First stop band for sound in a laminate of three layers

Longitudinal waves cross an infinite laminate of period 1, obeying −(p u′)′ = λ w u with λ = (2πν)². Its layers have thicknesses d = 0.1, 0.2 and 0.7, moduli p = 10, 10 and 2, and densities w = 3, 8 and 5. Bound the frequencies ν₁ and ν₂ at the edges of the first gap.

Bounds are rounded outwards (lower ones down, upper ones up). Percentages come from the printed numbers, and those after “at least” are rounded down.

The edges are the two lowest antiperiodic eigenvalues λⱼ = 1/xⱼ, and by Hadamard's theorem the period's transfer matrix has (2 + tr T)/4 = Π(1 − λxⱼ). A layer with r = d/p, m = wd and φ² = λrm multiplies (u, pu′) by [[cos φ, r sin φ/φ], [−λm sin φ/φ, cos φ]]. The running product T is a power series with exact rational coefficients, shown here cut short and rounded:

through layer | r | m | T₁₁ | T₁₂ | T₂₁ | T₂₂
1 | 0.01 | 0.3 | 1 − 0.0015λ + 3.7500×10⁻⁷λ² | 0.01 − 0.000005λ | −0.3λ + 0.00015λ² | 1 − 0.0015λ + 3.7500×10⁻⁷λ²
2 | 0.02 | 1.6 | 1 − 0.0235λ + 0.00010204λ² | 0.03 − 0.00030167λ | −1.9λ + 0.015883λ² | 1 − 0.0335λ + 0.00016038λ²
3 | 0.35 | 3.5 | 1 − 1.301λ + 0.21835λ² | 0.38 − 0.10186λ | −5.4λ + 1.9765λ² | 1 − 0.751λ + 0.10570λ²

The full, unrounded product has
(2 + tr T)/4 ≈ 1 − 0.513 λ + 0.08101258 λ² − 0.004957204 λ³ + 0.0001602869 λ⁴ − 3.205453×10⁻⁶ λ⁵ + …

The xⱼ are the Green's operator's eigenvalues, all positive, and Newton's identities give its traces sₙ = Σ xⱼⁿ:
s₁ = Σr Σm/4 = 0.38×5.4/4 = 0.513
s₂ ≈ 0.513 s₁ − 0.08101258 × 2 ≈ 0.1011438
s₃ ≈ 0.513 s₂ − 0.08101258 s₁ + 0.004957204 × 3 ≈ 0.02519893
s₄ ≈ 0.513 s₃ − 0.08101258 s₂ + 0.004957204 s₁ − 0.0001602869 × 4 ≈ 0.006635029
s₅ ≈ 0.513 s₄ − 0.08101258 s₃ + 0.004957204 s₂ − 0.0001602869 s₁ + 3.205453×10⁻⁶ × 5 ≈ 0.001797530

Since x₁ ≤ s₁, ν₁ ≥ 0.222 (Lyapunov, Krein). The ratio sₙ/sₙ₋₁ bounds x₁ from below, being a weighted mean of the xⱼ. Likewise the roots of (s₃ − xs₂)(s₅ − xs₄) = (s₄ − xs₃)² are Ritz values, and bound x₁ and x₂ from below. From these s₂ to s₅, x² − 0.404736x + 0.0352358 ≈ 0, so x₁ ≥ 0.27797 and x₂ ≥ 0.126. Each leaves less of s₅ for the other: x₁⁵ + x₂⁵ ≤ s₅, with x₂ ≤ x₁, gives x₁ ≤ 0.28145 and x₂ ≤ 0.170. The exact traces confirm all four. Without rounding, in terms of ν = 1/(2π√x), and ending at other traces, against a true gap of about 0.1148 (uncertified, from the roots of 2 + tr T):

last trace | ν₁ | ν₂ | share of the gap proved
1 | ≥ 0.222 | ≥ 0.314 | none
2 | [0.282, 0.359] | ≥ 0.335 | none
3 | [0.293, 0.319] | ≥ 0.344 | 21.8%
4 | [0.297, 0.309] | [0.356, 0.711] | 40.9%
5 | [0.3000, 0.3019] | [0.387, 0.448] | 74.1%
6 | [0.30056, 0.30074] | [0.408, 0.420] | 93.4%
7 | [0.300623, 0.300638] | [0.4143, 0.4161] | 99.0%
8 | [0.3006284, 0.3006297] | [0.41524, 0.41553] | 99.8%
9 | [0.3006288, 0.3006290] | [0.415392, 0.415438] | 99.97%

Nine traces take 52 ms and forbid 0.3006290 < ν < 0.415392, a band 32% as wide as its central frequency. By their upper bounds, the two edges supply at least 54% and 28% of s₁, and 87% and 12% of s₃. The travel time is Σ√(rm) ≈ 0.05477 + 0.1789 + 1.107, so Bragg's condition gives ν ≈ 0.373, inside the gap.